The low levels of He₄H⁸⁺ as an evenly spaced chain

Nuclei 1–5, of charges 2, 2, 1, 2, 2, are fixed on the z axis at 0, 1, 2, 3 and 4. An electron in ℝ³, at distances r₁, …, r₅ from them, has H = −½Δ − 2/r₁ − 2/r₂ − 1/r₃ − 2/r₄ − 2/r₅ in atomic units. Which levels lie below −3.78125, and in what order?

Bounds are rounded outwards (lower ones down, upper ones up). Gaps come from the printed bounds.

The point group D∞h makes the sites within {1,5} and {2,4} equivalent. Sectors with axial angular momentum 0, 1, 2 are σ, π, δ, and g or u is the parity; πu and πg are 2-fold. The second level of σg is called 2σg. One s orbital on each of the 5 sites spans 3×σg and 2×σu, and the 15 p orbitals span 2×σg, 3×σu, 3×πu and 2×πg.

The table gives the distances Rᵢⱼ and, from their unrounded values, the potential of the other charges Zⱼ and ⟨H⟩ (rounded up) in each nucleus's own 1s orbital.
site | to 1 | to 2 | to 3 | to 4 | to 5 | Σ Zⱼ/Rᵢⱼ | 1s energy
1 | 0 | 1 | 2 | 3 | 4 | 3.67 | −5.55
2 | 1 | 0 | 1 | 2 | 3 | 4.67 | −6.50
3 | 2 | 1 | 0 | 1 | 2 | 6.00 | −5.30

By Birman–Schwinger, the levels below −(2.75)²/2 are as many as the eigenvalues above 2.75 of Σ ZᵢPᵢₙ/n, where Zᵢ is site i's charge and Pᵢₙ projects on its shell n of Sturmians (hydrogen orbitals with exponent 2.75) in the inner product of −½Δ + 3.78125. Past shell N, replacing 1/n by 0 can only lower that count, and by 1/(N+1) only raise it. The larger count is finite once 9/(N+1) < 2.75, from N = 3 on. Interval arithmetic gives these numbers of levels in each sector, and of states in all:
N | σg | σu | πu | others | states | time
2 | ≥1 | ≥1 | ≥0 | ≥0 | ≥2 | 8 ms
3 | 1–5 | 1–4 | 0–2 | 0–1 | 2–15 | 20 ms
4 | 2–3 | 1–2 | 0–1 | 0–1 | 3–9 | 20 ms
6 | 2–3 | 1–2 | 1 | 0 | 5–7 | 30 ms
8 | 2 | 2 | 1 | 0 | 6 | 40 ms
Once angular momentum 3 has no level, the centrifugal term empties all higher ones. So exactly 6 states, not counting spin, lie below −3.78125.

Moving the exponent from 2.75 until a count changes encloses each level E.
level | N=4 (50 ms) | N=8 (80 ms) | N=20 (0.7 s) | functions | last gap/(−E)
1σg | [−7.52, −5.86] | [−6.94, −6.72] | [−6.873, −6.859] | 530 | 0.2%
2σg | [−6.26, −4.02] | [−5.43, −5.05] | [−5.310, −5.289] | 530 | 0.4%
1σu | [−7.39, −5.25] | [−6.66, −6.34] | [−6.569, −6.550] | 520 | 0.3%
2σu | [−5.97, −2.98] | [−4.83, −4.20] | [−4.620, −4.582] | 520 | 0.8%
1πu | [−4.24, −3.33] | [−4.004, −3.956] | [−3.99464, −3.99398] | 480 | 0.02%
Of 8 pairs of levels in different sectors, these columns order 2, 8 and 8. N = 20 proves 1σg < 1σu < 2σg < 2σu < 1πu.

The first excitation, to 1σu, costs between 0.290 and 0.323.

With all lengths times 0.5, N = 20 gives 1σg in [−11.0056, −11.0005], 1σu in [−9.4547, −9.4457], 2σg in [−6.526, −6.514], 2σu in [−4.4386, −4.4286] and 1πu in [−5.78811, −5.78778]. So on the way 2σu crosses 1πu.